Kerr modes with pair creation on a triangle

The a are boson annihilation operators, with no limit on the numbers n = a†a. Enclose the lowest eigenvalue E₀ of
  (a) H = −4a₁†a₁ − 4a₂†a₂ − 4a₃†a₃ + a₁†²a₁² + a₂†²a₂² + a₃†²a₃² − (12a₁ + 12a₂ + 12a₃ + 2a₁a₂ + 2a₁a₃ + 2a₂a₃ + h.c.)
  (b) H = −8a₁†a₁ − 8a₂†a₂ + a₁†²a₁² + a₂†²a₂² + a₃†²a₃² − (6a₁ + 6a₂ + 4a₃ + a₁a₂ + 6a₁a₃ + 6a₂a₃ + h.c.)
  (c) H = −2a₁†a₁ − 2a₂†a₂ − 2a₃†a₃ + a₁†²a₁² + a₂†²a₂² + a₃†²a₃² − (12a₁ + 3a₂ + 12a₃ + 3a₁a₂ + 2a₁a₃ + 3a₂a₃ + h.c.)
  (d) H = 6a₁†a₁ + 6a₂†a₂ + 6a₃†a₃ + a₁†²a₁² + a₂†²a₂² + a₃†²a₃² − (8a₁ + 8a₂ + 8a₃ + 6a₁a₂ + 6a₁a₃ + 6a₂a₃ + h.c.)

Bounds are rounded outwards (lower ones down, upper ones up). Percentages come from the rounded numbers as printed.

(a) With |A|² = A†A, put each term that changes the n's into a square:
  2|a₁ − a₂†|² = 2 + 2a₁†a₁ + 2a₂†a₂ − (2a₁a₂ + h.c.)
  2|a₁ − a₃†|² = 2 + 2a₁†a₁ + 2a₃†a₃ − (2a₁a₃ + h.c.)
  2|a₂ − a₃†|² = 2 + 2a₂†a₂ + 2a₃†a₃ − (2a₂a₃ + h.c.)
  (6/5)|−5 + 2a₁|² = 30 + (24/5)a₁†a₁ − (12a₁ + h.c.)
  (6/5)|−5 + 2a₂|² = 30 + (24/5)a₂†a₂ − (12a₂ + h.c.)
  (6/5)|−5 + 2a₃|² = 30 + (24/5)a₃†a₃ − (12a₃ + h.c.)
Since a†²a² = n(n − 1), what is left is −96 and a function of each whole number n:
  n₁(n₁ − 1) − (64/5)n₁ ≥ −238/5, at n₁ = 7
  n₂(n₂ − 1) − (64/5)n₂ ≥ −238/5, at n₂ = 7
  n₃(n₃ − 1) − (64/5)n₃ ≥ −238/5, at n₃ = 7
The squares are nonnegative, so adding all this gives E₀ ≥ −1194/5 = −238.8.

For an upper bound, take coherent states with α = (2.5, 2.5, 2.5), which replace each a and a† by its α. Then ⟨H⟩ = −4·6.25 − 4·6.25 − 4·6.25 + 39.0625 + 39.0625 + 39.0625 − 24·2.5 − 24·2.5 − 24·2.5 − 4·6.25 − 4·6.25 − 4·6.25 = −212.8125.

Hence −238.8 ≤ E₀ ≤ −212.8125, a gap of 12% of the trial energy's depth below the vacuum (at 0).

(b) Take
  |a₁ − a₂†|² = 1 + a₁†a₁ + a₂†a₂ − (a₁a₂ + h.c.)
  6|a₁ − a₃†|² = 6 + 6a₁†a₁ + 6a₃†a₃ − (6a₁a₃ + h.c.)
  6|a₂ − a₃†|² = 6 + 6a₂†a₂ + 6a₃†a₃ − (6a₂a₃ + h.c.)
  2|−3 + a₁|² = 18 + 2a₁†a₁ − (6a₁ + h.c.)
  2|−3 + a₂|² = 18 + 2a₂†a₂ − (6a₂ + h.c.)
  (4/3)|−3 + a₃|² = 12 + (4/3)a₃†a₃ − (4a₃ + h.c.)
What is left is −61 and
  n₁(n₁ − 1) − 17n₁ ≥ −81, at n₁ = 9
  n₂(n₂ − 1) − 17n₂ ≥ −81, at n₂ = 9
  n₃(n₃ − 1) − (40/3)n₃ ≥ −154/3, at n₃ = 7
So E₀ ≥ −823/3 ≥ −274.3334.

For an upper bound, take coherent states with α = (3, 3, 2.5). Then ⟨H⟩ = −8·9 − 8·9 + 81 + 81 + 39.0625 − 12·3 − 12·3 − 8·2.5 − 2·9 − 12·7.5 − 12·7.5 = −232.9375.

Hence −274.3334 ≤ E₀ ≤ −232.9375, a gap of 18% of the trial energy's depth below the vacuum (at 0).

(c) Take
  3|a₁ − a₂†|² = 3 + 3a₁†a₁ + 3a₂†a₂ − (3a₁a₂ + h.c.)
  2|a₁ − a₃†|² = 2 + 2a₁†a₁ + 2a₃†a₃ − (2a₁a₃ + h.c.)
  3|a₂ − a₃†|² = 3 + 3a₂†a₂ + 3a₃†a₃ − (3a₂a₃ + h.c.)
  (6/5)|−5 + 2a₁|² = 30 + (24/5)a₁†a₁ − (12a₁ + h.c.)
  (3/2)|−2 + a₂|² = 6 + (3/2)a₂†a₂ − (3a₂ + h.c.)
  (6/5)|−5 + 2a₃|² = 30 + (24/5)a₃†a₃ − (12a₃ + h.c.)
What is left is −74 and
  n₁(n₁ − 1) − (59/5)n₁ ≥ −204/5, at n₁ = 6
  n₂(n₂ − 1) − (19/2)n₂ ≥ −55/2, at n₂ = 5
  n₃(n₃ − 1) − (59/5)n₃ ≥ −204/5, at n₃ = 6
So E₀ ≥ −1831/10 = −183.1.

For an upper bound, take coherent states with α = (2.5, 2, 2.5). Then ⟨H⟩ = −2·6.25 − 2·4 − 2·6.25 + 39.0625 + 16 + 39.0625 − 24·2.5 − 6·2 − 24·2.5 − 6·5 − 4·6.25 − 6·5 = −155.875.

Hence −183.1 ≤ E₀ ≤ −155.875, a gap of 17% of the trial energy's depth below the vacuum (at 0).

(d) Take
  6|a₁ − a₂†|² = 6 + 6a₁†a₁ + 6a₂†a₂ − (6a₁a₂ + h.c.)
  6|a₁ − a₃†|² = 6 + 6a₁†a₁ + 6a₃†a₃ − (6a₁a₃ + h.c.)
  6|a₂ − a₃†|² = 6 + 6a₂†a₂ + 6a₃†a₃ − (6a₂a₃ + h.c.)
  4|−2 + a₁|² = 16 + 4a₁†a₁ − (8a₁ + h.c.)
  4|−2 + a₂|² = 16 + 4a₂†a₂ − (8a₂ + h.c.)
  4|−2 + a₃|² = 16 + 4a₃†a₃ − (8a₃ + h.c.)
What is left is −66 and
  n₁(n₁ − 1) − 10n₁ ≥ −30, at n₁ = 5
  n₂(n₂ − 1) − 10n₂ ≥ −30, at n₂ = 5
  n₃(n₃ − 1) − 10n₃ ≥ −30, at n₃ = 5
So E₀ ≥ −156.

For an upper bound, take coherent states with α = (2.2, 2.2, 2.2). Then ⟨H⟩ = 6·4.84 + 6·4.84 + 6·4.84 + 23.4256 + 23.4256 + 23.4256 − 16·2.2 − 16·2.2 − 16·2.2 − 12·4.84 − 12·4.84 − 12·4.84 = −122.4432.

Hence −156 ≤ E₀ ≤ −122.4432, a gap of 27% of the trial energy's depth below the vacuum (at 0).